Particular solutions in a notched heptagon

The vertices are A(4, 0), B(6, 1), C(7, 2), D(5, 3), E(7, 3), F(4, 6) and G(0, 1), anticlockwise. Enclose the lowest eigenvalues of the continuum −∇² with hard walls.

Bounds are rounded outwards (lower ones down, upper ones up), and the relative error ε is rounded up.

In polar coordinates about a corner, with θ = 0 on the next side and continuous across the polygon, write [ν] = J_ν(1.05r) sin νθ. If ν is a multiple of 180°/angle, this vanishes on both adjacent sides. The sum u of the terms below solves −∇²u = 1.05²u exactly, and is fitted to be small on the walls. Every fit starts from an accurate finite-element estimate of the level.

corner | angle | terms | r, θ at (3.5, 2) | value there
A | 139.40° | 1.97[1.291] − 0.44[2.583] + 1.44[3.874] | 2.062, 77.5° | 1.028
B | 161.57° | −0.96[1.114] + 0.48[2.228] − 0.55[3.342] | 2.693, 113.2° | −0.578
C | 71.57° | −1.27[2.515] | 3.500, 26.6° | −0.533
D | 333.43° | 1.13[0.540] − 0.08[1.080] − 0.65[1.620] − 0.99[2.159] + 0.13[2.699] + 1.86[3.239] + 1.01[3.779] | 1.803, 213.7° | 0.355
E | 45° | −2.35[4] | 3.640, 60.9° | 0.536
F | 83.66° | −0.36[2.152] | 4.031, 31.5° | −0.115
G | 65.38° | 0.69[2.753] | 3.640, 30.0° | 0.304

side | u at its midpoint, corner by corner | proved bound on its size along the side
AB | −0.155 + 0.233 − 0.185 + 0.057 + 0.065 = 0.015 | 0.023
BC | 0.114 + 0.048 − 0.039 + 0.005 − 0.109 = 0.019 | 0.023
CD | 0.4603 − 0.3135 + 0.0104 − 0.0674 − 0.0814 = 0.0084 | 0.017
DE | 0.3662 − 0.2942 + 0.1096 − 0.0646 − 0.1094 = 0.0076 | 0.016
EF | −0.4574 + 0.0920 + 0.5250 − 0.0416 − 0.1112 = 0.0068 | 0.014
FG | 0.1619 + 0.2594 − 0.0515 − 0.0210 − 0.3645 = −0.0157 | 0.017
GA | −0.291 − 0.116 − 0.480 + 0.840 + 0.053 = 0.006 | 0.026

On the disc of radius 1.8 about (3.5, 2), the angular mean of u is 0.997 J₀(1.05r), whose square integrates to 0.997²π×1.8²(J₀² + J₁²), with J₀ = 0.288 and J₁ = 0.581 at the rim. So ‖u‖ ≥ 2.06. Then ε = (wall maximum)√area/‖u‖ ≤ 0.026√22/2.06 ≤ 0.060, and Moler–Payne puts a level between 1.05²/(1 ± ε), in [1.04, 1.18]. It is λ₁, since finite elements prove λ₂ ≥ 2.27. Longer sums, with the wavenumber refitted, give:

terms | relative error ε | lower | upper | time
24 | 0.021 | 1.074 | 1.122 | 0.5 s
32 | 0.0034 | 1.0942 | 1.1017 | 0.5 s
40 | 0.00078 | 1.0970 | 1.0989 | 0.7 s
48 | 0.00025 | 1.09767 | 1.09823 | 0.8 s

With one corner left out and all 40 terms placed at the others, ε is useless without D (ν = 0.540), 0.030 without A (ν = 1.291), 0.0091 without B (ν = 1.114), 0.00078 without F (ν = 2.152), 0.00066 without E (ν = 4), 0.00048 without G (ν = 2.753) and 0.00041 without C (ν = 2.515).

Higher levels are enclosed in the same way, and numbered by finite-element bounds on their neighbours.

level | the one before ≤ | the next ≥ | ε, 48 terms | enclosure
2 | 1.10 | 2.66 | 0.00029 | 2.3072 to 2.3087
3 | 2.31 | 3.93 | 0.00024 | 2.6971 to 2.6985
4 | 2.70 | 4.46 | 0.00029 | 3.9915 to 3.9939